# Superexchange as a rigorous lower bound: one C–C π bond and one C–H σ bond of allylamine with its C1–H5 and C1–H6 bonds stretched to 1.80 Å

Allylamine (C₃H₇N, SMILES C=CCN, with its heavy atoms numbered from the left), with its C1–H5 and C1–H6 bonds stretched from 1.08 to 1.80 Å. Bond lengths in Å: C1–C2 1.32. We keep 4 electrons in 4 atom-centred combinations of RHF/6-31G* orbitals, and freeze the other 28. They are 1 = sp(C1→H6), 2 = s(H6), 3 = p(C1), 4 = p(C2). Only the Coulomb integrals (pp|qq) and the larger exchange integrals (pq|pq) are kept, and the mean field of the others is included in h.

H = Σ h_pq E_pq + ½ Σ (pq|rs) (E_pq E_rs − δ_qr E_ps), where E_pq = a†_p↑ a_q↑ + a†_p↓ a_q↓. It is defined by these rounded integrals, in units of 10 millihartree, with h_pq = h_qp and (pq|rs) = (qp|rs) = (rs|pq). Any others are zero.
h11 = −168, h22 = −128, h33 = −154, h44 = −122, h12 = −16, h34 = −16
(11|11) = 68, (11|22) = 35, (11|33) = 55, (11|44) = 31, (22|22) = 66, (22|33) = 28, (22|44) = 19, (33|33) = 61, (33|44) = 34, (44|44) = 62
(13|13) = 5

Proved bounds are rounded outwards, and the gaps between them come from the printed numbers. Means, estimates and other approximate numbers below are rounded one at a time, so a list of them can miss its exact total in the last digit, and one that shows as zero may just be small. The bounds and gains that are used to compare choices come from unrounded coefficients, so a proof with rounded ones can differ from them. Choices that are combined are tuned again together, so their gains do not simply add.

The aim is to bound the lowest energy E of 4 electrons from below, starting from the limit of weak hopping. Write n_p = E_pp, T_pq = E_pq + E_qp and S_p for the spin in orbital p, with numbers in place of subscripts, as in T12.

## Charges, spins and hops

An exchange integral K = (pq|pq) contributes −2K S_p·S_q − ½ K n_p n_q, and also moves a pair between the occupations (n_p, n_q) = (2, 0) and (0, 2) with the amplitude K. Adding K to the energy of each of those two makes that pair hopping a square. Dropping these squares leaves
H ≥ D − 16 T12 − 16 T34 − 10 S1·S3,
where D depends only on the occupations. It is Σ h_pp n_p, plus (pp|pp) for each doubly occupied orbital, plus ((pp|qq) − ½ K) n_p n_q for each p < q, less K where they hold (2, 0) or (0, 2).

Writing the occupations of orbitals 1 to 4 in a row, D is lowest for 1111, where it is −372.5. If the hops t T_pq between two singly occupied orbitals lead to occupations that are higher by Δ and Δ′, second-order perturbation theory lowers their singlet by J ≈ 2t²/Δ + 2t²/Δ′. That is Anderson's superexchange, which is an estimate and not a bound.

| hop | t | rise in D | estimated J |
| --- | --- | --- | --- |
| T12 | −16 | 29.5 (to 2011), 34.5 (to 0211) | 32.20 |
| T34 | −16 | 25.5 (to 1120), 29.5 (to 1102) | 37.43 |

## A trial state

H is small enough to diagonalize numerically, so we use the ground state to choose the total spin and up to six ways to pair the spins. Start from a spin state Φ with the occupations 1111, creating the electrons in the order of their orbitals. A bracket [pq] means that the spins of p and q are ↑↓ − ↓↑. Then mix in the hops, with amplitudes that are tuned between 0 and twice the estimate −t/Δ, and rounded:
Φ = 5[12][34] − [13][24]
X = 0.39 E12 + 0.35 E21 + 0.41 E34 + 0.38 E43
ψ = (1 + X + X²/2) Φ
Summing exactly over its determinants gives, for the main couplings and hops,
⟨S1·S2⟩ ≈ −0.58, ⟨S1·S3⟩ ≈ 0.06, ⟨S3·S4⟩ ≈ −0.56
⟨T12⟩ ≈ 1.61, ⟨T34⟩ ≈ 1.66
The hops contribute −52.277 to its energy and the rest of H −359.616, both rounded up, so E ≤ −411.89.

## Completing the square on each hop

When orbitals p and q hold two electrons, T_pq connects only their singlet |s⟩ to |20⟩ and |02⟩, each with the amplitude √2. For any α, α′ > 0 take the vectors x = α|20⟩ + √2 t|s⟩ and y = α′|02⟩ + √2 t|s⟩. The nonnegative operator xx†/α + yy†/α′ is then that part of t T_pq, plus α|20⟩⟨20| + α′|02⟩⟨02| + J|s⟩⟨s|. When they hold one or three electrons, T_pq has the eigenvalues ±1, so t T_pq + |t| ≥ 0. Altogether,
t T_pq ≥ −F(n_p, n_q) − J |s⟩⟨s|, with J = 2t²/α + 2t²/α′,
where F(2, 0) = α, F(0, 2) = α′, F = |t| when n_p + n_q is odd, and F = 0 otherwise. On singly occupied orbitals |s⟩⟨s| = ¼ − S_p·S_q.

A larger α gives a smaller J, but it is taken from the energy of the ionic occupations, which mustn't sink below the rest. So α can be about Δ, less |t| for each other hop that the transfer leaves with an odd number of electrons, plus the spin energy that the transfer destroys. Occupations with two transfers limit the sum of two α, and at a fixed sum, Σ t²/α is least with each α in proportion to |t|. These values were tuned numerically, and each J is rounded up. To allow for rounding, the tuning for a proof keeps 1.5 millihartree to spare on all the occupations but those of Φ.

| hop | Σ of the sizes of the other hops at its ends | α | α′ | J |
| --- | --- | --- | --- | --- |
| T12 | 0 | 44 | 44 | 23.28 |
| T34 | 0 | 44 | 44 | 23.28 |

Now H is at least D − Σ F plus spin terms. These are −J/4 for each hop whose orbitals are both singly occupied, and the Heisenberg model
23.28 S1·S2 − 10 S1·S3 + 23.28 S3·S4

## Bounding the spins

Each S_p·S_q lies between −¾ and ¼, which gives about −37.42. But a spin can't satisfy all its couplings at once, so split the model into clusters and bound each whole. Three spins with the couplings a, b and c have their lowest doublet at −(a + b + c)/4 − ½ √(a² + b² + c² − ab − bc − ca), because adding (a + b + c)/4 leaves an operator whose square is constant on doublets. The formula for three spins also gives the lowest singlet of four spins, with a, b, c = J12 + J34, J13 + J24, J14 + J23 in terms of their couplings. Every level of four spins that isn't a singlet appears among the four states with one spin down.

- 23.28 S1·S2 − 10 S1·S3 + 23.28 S3·S4 has a, b, c = 46.56, −10, 0, so the lowest singlet is near −35.28, the lowest state with one spin down near −14.14 and the state with all spins up near 9.14. It is at least −35.29.

With −J/4 for each hop between lone spins, summed and rounded down, the spin terms in 1111 are at least −35.29 − 11.64 = −46.93.

## Checking the occupations

An empty or doubly occupied orbital has no spin, so it drops out of its clusters, and what is left of each is bounded in the same way, rounding down. What remains is a classical problem: to find the lowest total among the 19 ways to occupy the orbitals. The closest contenders are these.

| occupations | D − D(1111) | Σ F | spin terms, at least | total |
| --- | --- | --- | --- | --- |
| 1111 | 0 | 0 | −46.93 | −46.93 |
| 1120 | 25.5 | 44 | −23.28 | −41.78 |
| 2002 | 41.5 | 88 | 0 | −46.5 |
| 0220 | 42.5 | 88 | 0 | −45.5 |

The other 15 have totals of at least −37.78. Hence E ≥ −372.5 − 46.93 = −419.43.

The lower bound is at most 7.54 below the upper bound. Evaluating each nonnegative part in ψ shows where that slack lies.

| part | slack |
| --- | --- |
| the squares for T12 | 1.88 |
| the squares for T34 | 1.47 |
| the squares for pair hopping | 0.21 |
| the bounds on the spin terms | 0.05 |
| occupations whose total isn't the lowest | 3.93 |

## Letting α depend on the other orbitals

A transfer can cost much less once other electrons have moved, and a single α has to respect the cheapest case. The least rise in D for each of the main hops between lone spins, first from 1111 and then from any occupations with one electron at each of its ends, is: T12, 29.5 and 12; T34, 25.5 and 8.

The other orbitals' occupations commute with T_pq, so its squares may depend on them. When they differ from those in 1111, use other values β and β′ in place of α and α′. The singlet then costs 2t²/β + 2t²/β′, and any excess over J, rounded up, becomes F(1, 1).

With everything optimized again and nothing rounded, the bound would be about −419.10 without any β. From there, using β for one hop would gain (computed, not proved): T12, 3.63; T34, 3.62. Doing it for all of these would gain 3.77. A hop can help with others though not alone, so start from all of them, and leave out each in turn, smallest gain first, if nine tenths of that total remains. Do it for T12.

| hop | α | α′ | J | β, β′ and F(1, 1) |
| --- | --- | --- | --- | --- |
| T12 | 49 | 54 | 19.94 | 37, 42, 6.09 |
| T34 | 42 | 46 | 23.33 | none |

The clusters become
- 19.94 S1·S2 − 10 S1·S3 + 23.33 S3·S4 has a, b, c = 43.27, −10, 0, so the lowest singlet is near −32.84, the lowest state with one spin down near −13.93 and the state with all spins up near 8.32. It is at least −32.84.

With −J/4 for each hop between lone spins, summed and rounded down, the spin terms in 1111 are at least −32.84 − 10.82 = −43.66.

| occupations | D − D(1111) | Σ F | spin terms, at least | total |
| --- | --- | --- | --- | --- |
| 1111 | 0 | 0 | −43.66 | −43.66 |
| 1120 | 25.5 | 48.09 | −19.95 | −42.54 |
| 2011 | 29.5 | 49 | −23.34 | −42.84 |
| 1102 | 29.5 | 52.09 | −19.95 | −42.54 |
| 0211 | 34.5 | 54 | −23.34 | −42.84 |
| 2002 | 41.5 | 83 | 0 | −41.5 |
| 0220 | 42.5 | 84 | 0 | −41.5 |

The other 12 have totals of at least −31.5. Hence E ≥ −372.5 − 43.66 = −416.16.

The lower bound is at most 4.27 below the upper bound. Evaluating each nonnegative part in ψ shows where that slack lies.

| part | slack |
| --- | --- |
| the squares for T12 | 0.81 |
| the squares for T34 | 1.47 |
| the squares for pair hopping | 0.21 |
| the bounds on the spin terms | 0.04 |
| occupations whose total isn't the lowest | 1.74 |

## Result

So −416.16 ≤ E ≤ −411.89 is proved for this Hamiltonian. The window is 4.27 wide (about 43 millihartree). Diagonalizing in floating point gives E ≈ −413.76, which isn't part of the proof.

# The same method for two N–H σ bonds of aniline with its N–H8 and N–H9 bonds stretched to 1.55 Å

Aniline (C₆H₇N, SMILES Nc1ccccc1, with its heavy atoms numbered from the left), with its N–H8 and N–H9 bonds stretched from 1.01 to 1.55 Å. We keep 4 electrons in 4 atom-centred combinations of RHF/6-31G orbitals, and freeze the other 46. They are 1 = sp(N→H8), 2 = s(H8), 3 = sp(N→H9), 4 = s(H9). Only the Coulomb integrals (pp|qq) and the larger exchange integrals (pq|pq) are kept, and the mean field of the others is included in h.

H = Σ h_pq E_pq + ½ Σ (pq|rs) (E_pq E_rs − δ_qr E_ps), where E_pq = a†_p↑ a_q↑ + a†_p↓ a_q↓. It is defined by these rounded integrals, in millihartree, with h_pq = h_qp and (pq|rs) = (qp|rs) = (rs|pq). Any others are zero.
h11 = −2017, h22 = −1365, h33 = −2017, h44 = −1365, h12 = −183, h13 = −93, h14 = −7, h23 = −7, h24 = −22, h34 = −183
(11|11) = 792, (11|22) = 381, (11|33) = 658, (11|44) = 302, (22|22) = 694, (22|33) = 302, (22|44) = 197, (33|33) = 792, (33|44) = 381, (44|44) = 694
(13|13) = 58

The aim is to bound the lowest energy E of 4 electrons from below, starting from the limit of weak hopping.

## Charges, spins and hops

An exchange integral K = (pq|pq) contributes −2K S_p·S_q − ½ K n_p n_q, and also moves a pair between the occupations (n_p, n_q) = (2, 0) and (0, 2) with the amplitude K. Adding K to the energy of each of those two makes that pair hopping a square. Dropping these squares leaves
H ≥ D − 183 T12 − 93 T13 − 7 T14 − 7 T23 − 22 T24 − 183 T34 − 116 S1·S3,
where D depends only on the occupations. It is Σ h_pp n_p, plus (pp|pp) for each doubly occupied orbital, plus ((pp|qq) − ½ K) n_p n_q for each p < q, less K where they hold (2, 0) or (0, 2).

Writing the occupations of orbitals 1 to 4 in a row, D is lowest for 1111, where it is −4572.

| hop | t | rise in D | estimated J |
| --- | --- | --- | --- |
| T12 | −183 | 191 (to 2011), 533 (to 0211) | 476.3 |
| T13 | −93 | 105 (to 2101), 105 (to 0121) | 329.5 |
| T14 | −7 | 270 (to 2110), 612 (to 0112) | 0.5 |
| T23 | −7 | 612 (to 1201), 270 (to 1021) | 0.5 |
| T24 | −22 | 497 (to 1210), 497 (to 1012) | 3.9 |
| T34 | −183 | 191 (to 1120), 533 (to 1102) | 476.3 |

## A trial state

H is small enough to diagonalize numerically, so we use the ground state to choose the total spin and up to six ways to pair the spins. Start from a spin state Φ with the occupations 1111, creating the electrons in the order of their orbitals. A bracket [pq] means that the spins of p and q are ↑↓ − ↓↑. Then mix in the hops, with amplitudes that are tuned between 0 and twice the estimate −t/Δ, and rounded:
Φ = 10[12][34] − [13][24]
X = 0.48 E12 + 0.28 E21 + 0.17 E13 + 0.17 E31 + 0.05 E14 + 0.05 E32 + 0.48 E34 + 0.28 E43
ψ = (1 + X + X²/2) Φ
Summing exactly over its determinants gives, for the main couplings and hops,
⟨S1·S2⟩ ≈ −0.55, ⟨S1·S3⟩ ≈ 0.02, ⟨S3·S4⟩ ≈ −0.55
⟨T12⟩ ≈ 1.62, ⟨T13⟩ ≈ 0.22, ⟨T34⟩ ≈ 1.62
The hops contribute −611.3 to its energy and the rest of H −4429.7, both rounded up, so E ≤ −5041.0.

## Completing the square on each hop

These values were tuned numerically, and each J is rounded up.

| hop | Σ of the sizes of the other hops at its ends | α | α′ | J |
| --- | --- | --- | --- | --- |
| T12 | 129 | 434 | 488 | 291.6 |
| T13 | 380 | 149 | 149 | 232.2 |
| T14 | 481 | 199 | 487 | 0.7 |
| T23 | 481 | 487 | 199 | 0.7 |
| T24 | 380 | 35 | 35 | 55.4 |
| T34 | 129 | 434 | 488 | 291.6 |

Now H is at least D − Σ F plus spin terms. These are −J/4 for each hop whose orbitals are both singly occupied, and the Heisenberg model
291.6 S1·S2 + 116.2 S1·S3 + 0.7 S1·S4 + 0.7 S2·S3 + 55.4 S2·S4 + 291.6 S3·S4

## Bounding the spins

Each S_p·S_q lies between −¾ and ¼, which gives about −567.2. But a spin can't satisfy all its couplings at once, so split the model into clusters and bound each whole.

- 291.6 S1·S2 + 116.2 S1·S3 + 0.7 S1·S4 + 0.7 S2·S3 + 55.4 S2·S4 + 291.6 S3·S4 has a, b, c = 583.2, 171.6, 1.4, so the lowest singlet is near −448.1, the lowest state with one spin down near −191.5 and the state with all spins up near 189.1. It is at least −448.2.

With −J/4 for each hop between lone spins, summed and rounded down, the spin terms in 1111 are at least −448.2 − 218.1 = −666.3.

## Checking the occupations

What remains is a classical problem: to find the lowest total among the 19 ways to occupy the orbitals. The closest contenders are these.

| occupations | D − D(1111) | Σ F | spin terms, at least | total |
| --- | --- | --- | --- | --- |
| 1111 | 0 | 0 | −666.3 | −666.3 |
| 2011 and one more with the same numbers | 191 | 563 | −291.6 | −663.6 |
| 2002 and one more with the same numbers | 444 | 1106 | 0 | −662 |
| 2020 | 604 | 1266 | 0 | −662 |
| 0202 | 1288 | 1950 | 0 | −662 |

The other 12 have totals of at least −479.5. Hence E ≥ −4572 − 666.3 = −5238.3.

The lower bound is at most 197.3 below the upper bound.

| part | slack |
| --- | --- |
| the squares for T12 | 30.6 |
| the squares for T13 | 43.6 |
| the squares for T34 | 30.6 |
| the squares for the weaker hops | 51.9 |
| the squares for pair hopping | 2.8 |
| the bounds on the spin terms | 10.9 |
| occupations whose total isn't the lowest | 26.9 |

## Letting α depend on the other orbitals

The least rise in D for each of the main hops between lone spins, first from 1111 and then from any occupations with one electron at each of its ends, is: T12, 191 and −89; T13, 105 and −53; T14, 270 and 148; T23, 270 and 148; T24, 497 and 339; T34, 191 and −89.

The other orbitals' occupations commute with T_pq, so its squares may depend on them. When they differ from those in 1111, use other values β and β′ in place of α and α′.

With everything optimized again and nothing rounded, the bound would be about −5236.5 without any β. From there, using β for one hop would gain (computed, not proved): T12, 27.6; T13, 49.4; T14, 0.0; T23, 0.0; T24, 19.0; T34, 27.6. Doing it for all of these would gain 75.0. A hop can help with others though not alone, so start from all of them, and leave out each in turn, smallest gain first, if nine tenths of that total remains. Do it for T12, T13 and T34.

| hop | α | α′ | J | β, β′ and F(1, 1) |
| --- | --- | --- | --- | --- |
| T12 | 370 | 712 | 275.1 | 471, 473, 8.8 |
| T13 | 274 | 274 | 126.3 | 46, 46, 625.8 |
| T14 | 126 | 467 | 1 | none |
| T23 | 467 | 126 | 1 | none |
| T24 | 45 | 45 | 43.1 | none |
| T34 | 370 | 712 | 275.1 | 471, 473, 8.8 |

The clusters become
- 275.1 S1·S2 + 10.3 S1·S3 + S1·S4 + S2·S3 + 43.1 S2·S4 + 275.1 S3·S4 has a, b, c = 550.2, 53.4, 2, so the lowest singlet is near −413.6, the lowest state with one spin down near −151.4 and the state with all spins up near 151.4. It is at least −413.6.

With −J/4 for each hop between lone spins, summed and rounded down, the spin terms in 1111 are at least −413.6 − 180.4 = −594.

| occupations | D − D(1111) | Σ F | spin terms, at least | total |
| --- | --- | --- | --- | --- |
| 1111 | 0 | 0 | −594 | −594 |
| 2101 and one more with the same numbers | 105 | 654 | −43.2 | −592.2 |
| 2011 and one more with the same numbers | 191 | 507.8 | −275.2 | −592 |
| 2002 and one more with the same numbers | 444 | 1035 | 0 | −591 |
| 1210 and one more with the same numbers | 497 | 1050.8 | −39.4 | −593.2 |
| 1102 and one more with the same numbers | 533 | 849.8 | −275.2 | −592 |
| 2020 | 604 | 1194 | 0 | −590 |
| 0202 | 1288 | 1880 | 0 | −592 |

The other 6 have totals of at least −338.1. Hence E ≥ −4572 − 594 = −5166.

The lower bound is at most 125.0 below the upper bound.

| part | slack |
| --- | --- |
| the squares for T12 | 23.2 |
| the squares for T13 | 27.7 |
| the squares for T34 | 23.2 |
| the squares for the weaker hops | 42.4 |
| the squares for pair hopping | 2.8 |
| the bounds on the spin terms | 2.4 |
| occupations whose total isn't the lowest | 3.1 |
| rounding of the total and of the rows above | 0.2 |

## Result

So −5166.0 ≤ E ≤ −5041.0 is proved for this Hamiltonian. The window is 125.0 millihartree wide. Diagonalizing in floating point gives E ≈ −5065.5, which isn't part of the proof.

# The same method for two N–H σ bonds of aniline with its N–H8 and N–H9 bonds stretched to 2.15 Å

Aniline (C₆H₇N, SMILES Nc1ccccc1, with its heavy atoms numbered from the left), with its N–H8 and N–H9 bonds stretched from 1.01 to 2.15 Å. We keep 4 electrons in 4 atom-centred combinations of RHF/6-31G orbitals, and freeze the other 46. They are 1 = p(N→H8), 2 = s(H8), 3 = p(N→H9), 4 = s(H9). Only the Coulomb integrals (pp|qq) and the larger exchange integrals (pq|pq) are kept, and the mean field of the others is included in h.

H = Σ h_pq E_pq + ½ Σ (pq|rs) (E_pq E_rs − δ_qr E_ps), where E_pq = a†_p↑ a_q↑ + a†_p↓ a_q↓. It is defined by these rounded integrals, in millihartree, with h_pq = h_qp and (pq|rs) = (qp|rs) = (rs|pq). Any others are zero.
h11 = −1576, h22 = −1107, h33 = −1576, h44 = −1107, h12 = −83, h13 = −9, h14 = 6, h23 = 6, h24 = 2, h34 = −83
(11|11) = 670, (11|22) = 269, (11|33) = 598, (11|44) = 239, (22|22) = 594, (22|33) = 239, (22|44) = 150, (33|33) = 670, (33|44) = 269, (44|44) = 594
(13|13) = 36

The aim is to bound the lowest energy E of 4 electrons from below, starting from the limit of weak hopping.

## Charges, spins and hops

An exchange integral K = (pq|pq) contributes −2K S_p·S_q − ½ K n_p n_q, and also moves a pair between the occupations (n_p, n_q) = (2, 0) and (0, 2) with the amplitude K. Adding K to the energy of each of those two makes that pair hopping a square. Dropping these squares leaves
H ≥ D − 83 T12 − 9 T13 + 6 T14 + 6 T23 + 2 T24 − 83 T34 − 72 S1·S3,
where D depends only on the occupations. It is Σ h_pp n_p, plus (pp|pp) for each doubly occupied orbital, plus ((pp|qq) − ½ K) n_p n_q for each p < q, less K where they hold (2, 0) or (0, 2).

Writing the occupations of orbitals 1 to 4 in a row, D is lowest for 1111, where it is −3620.

| hop | t | rise in D | estimated J |
| --- | --- | --- | --- |
| T12 | −83 | 362 (to 2011), 364 (to 0211) | 75.9 |
| T13 | −9 | 54 (to 2101), 54 (to 0121) | 6.0 |
| T14 | 6 | 392 (to 2110), 394 (to 0112) | 0.4 |
| T23 | 6 | 394 (to 1201), 392 (to 1021) | 0.4 |
| T24 | 2 | 444 (to 1210), 444 (to 1012) | 0.0 |
| T34 | −83 | 362 (to 1120), 364 (to 1102) | 75.9 |

## A trial state

H is small enough to diagonalize numerically, so we use the ground state to choose the total spin and up to six ways to pair the spins. Start from a spin state Φ with the occupations 1111, creating the electrons in the order of their orbitals. A bracket [pq] means that the spins of p and q are ↑↓ − ↓↑. Then mix in the hops, with amplitudes that are tuned between 0 and twice the estimate −t/Δ, and rounded:
Φ = 5[12][34] − [13][24]
X = 0.22 E12 + 0.22 E21 + 0.06 E13 + 0.06 E31 − 0.01 E14 − 0.01 E41 − 0.01 E23 − 0.01 E32 − 0.01 E24 − 0.01 E42 + 0.22 E34 + 0.22 E43
ψ = (1 + X + X²/2) Φ
Summing exactly over its determinants gives, for the main couplings and hops,
⟨S1·S2⟩ ≈ −0.64, ⟨S1·S3⟩ ≈ 0.09, ⟨S3·S4⟩ ≈ −0.64
⟨T12⟩ ≈ 1.29, ⟨T34⟩ ≈ 1.29
The hops contribute −215.448 to its energy and the rest of H −3537.755, both rounded up, so E ≤ −3753.2.

## Completing the square on each hop

These values were tuned numerically, and each J is rounded up.

| hop | Σ of the sizes of the other hops at its ends | α | α′ | J |
| --- | --- | --- | --- | --- |
| T12 | 23 | 304 | 304 | 90.7 |
| T13 | 178 | 13 | 13 | 25 |
| T14 | 177 | 277 | 279 | 0.6 |
| T23 | 177 | 279 | 277 | 0.6 |
| T24 | 178 | 3 | 3 | 5.4 |
| T34 | 23 | 304 | 304 | 90.7 |

Now H is at least D − Σ F plus spin terms. These are −J/4 for each hop whose orbitals are both singly occupied, and the Heisenberg model
90.7 S1·S2 − 47 S1·S3 + 0.6 S1·S4 + 0.6 S2·S3 + 5.4 S2·S4 + 90.7 S3·S4

## Bounding the spins

Each S_p·S_q lies between −¾ and ¼, which gives about −152.8. But a spin can't satisfy all its couplings at once, so split the model into clusters and bound each whole.

- 90.7 S1·S2 − 47 S1·S3 + 0.6 S1·S4 + 0.6 S2·S3 + 5.4 S2·S4 + 90.7 S3·S4 has a, b, c = 181.4, −41.6, 1.2, so the lowest singlet is near −137.7, the lowest state with one spin down near −56.0 and the state with all spins up near 35.3. It is at least −137.8.

With −J/4 for each hop between lone spins, summed and rounded down, the spin terms in 1111 are at least −137.8 − 53.3 = −191.1.

## Checking the occupations

What remains is a classical problem: to find the lowest total among the 19 ways to occupy the orbitals. The closest contenders are these.

| occupations | D − D(1111) | Σ F | spin terms, at least | total |
| --- | --- | --- | --- | --- |
| 1111 | 0 | 0 | −191.1 | −191.1 |
| 2002 and one more with the same numbers | 438 | 624 | 0 | −186 |
| 2020 | 976 | 1162 | 0 | −186 |
| 0202 | 980 | 1166 | 0 | −186 |

The other 14 have totals of at least −142.5. Hence E ≥ −3620 − 191.1 = −3811.1.

The lower bound is at most 57.9 below the upper bound.

| part | slack |
| --- | --- |
| the squares for T12 | 7.7 |
| the squares for T34 | 7.7 |
| the squares for the weaker hops | 13.1 |
| the squares for pair hopping | 0.4 |
| the bounds on the spin terms | 0.8 |
| occupations whose total isn't the lowest | 28.1 |
| rounding of the total and of the rows above | 0.1 |

## Letting α depend on the other orbitals

The least rise in D for each of the main hops between lone spins, first from 1111 and then from any occupations with one electron at each of its ends, is: T12, 362 and 74; T13, 54 and −6; T14, 392 and 164; T23, 392 and 164; T24, 444 and 384; T34, 362 and 74.

The other orbitals' occupations commute with T_pq, so its squares may depend on them. When they differ from those in 1111, use other values β and β′ in place of α and α′.

With everything optimized again and nothing rounded, the bound would be about −3809.7 without any β. From there, using β for one hop would gain (computed, not proved): T12, 38.1; T13, 5.1; T14, 0.1; T23, 0.1; T24, 1.3; T34, 38.1. Doing it for all of these would gain 41.7. A hop can help with others though not alone, so start from all of them, and leave out each in turn, smallest gain first, if nine tenths of that total remains. Do it for T34.

| hop | α | α′ | J | β, β′ and F(1, 1) |
| --- | --- | --- | --- | --- |
| T12 | 355 | 357 | 77.5 | none |
| T13 | 21 | 21 | 15.5 | none |
| T14 | 283 | 283 | 0.6 | none |
| T23 | 283 | 283 | 0.6 | none |
| T24 | 4.8 | 4.8 | 3.4 | none |
| T34 | 412 | 414 | 66.8 | 204, 206, 67.7 |

The clusters become
- 77.5 S1·S2 − 56.5 S1·S3 + 0.6 S1·S4 + 0.6 S2·S3 + 3.4 S2·S4 + 66.8 S3·S4 has a, b, c = 144.3, −53.1, 1.2, so the lowest singlet is near −111.4, the lowest state with one spin down near −51.1 and the state with all spins up near 23.1. It is at least −111.5.

With −J/4 for each hop between lone spins, summed and rounded down, the spin terms in 1111 are at least −111.5 − 41.1 = −152.6.

| occupations | D − D(1111) | Σ F | spin terms, at least | total |
| --- | --- | --- | --- | --- |
| 1111 | 0 | 0 | −152.6 | −152.6 |
| 2101 and one more with the same numbers | 54 | 199 | −3.5 | −148.5 |
| 1120 | 362 | 435 | −77.6 | −150.6 |
| 2011 | 362 | 445.7 | −66.8 | −150.5 |
| 1102 | 364 | 437 | −77.6 | −150.6 |
| 0211 | 364 | 447.7 | −66.8 | −150.5 |
| 2002 and one more with the same numbers | 438 | 586.8 | 0 | −148.8 |
| 2020 | 976 | 1125 | 0 | −149 |
| 0202 | 980 | 1129 | 0 | −149 |

The other 8 have totals of at least −68.7. Hence E ≥ −3620 − 152.6 = −3772.6.

The lower bound is at most 19.4 below the upper bound.

| part | slack |
| --- | --- |
| the squares for T12 | 2.7 |
| the squares for T34 | 3.3 |
| the squares for the weaker hops | 12.2 |
| the squares for pair hopping | 0.4 |
| the bounds on the spin terms | 0.2 |
| occupations whose total isn't the lowest | 0.6 |

## Result

So −3772.6 ≤ E ≤ −3753.2 is proved for this Hamiltonian. The window is 19.4 millihartree wide. Diagonalizing in floating point gives E ≈ −3755.1, which isn't part of the proof.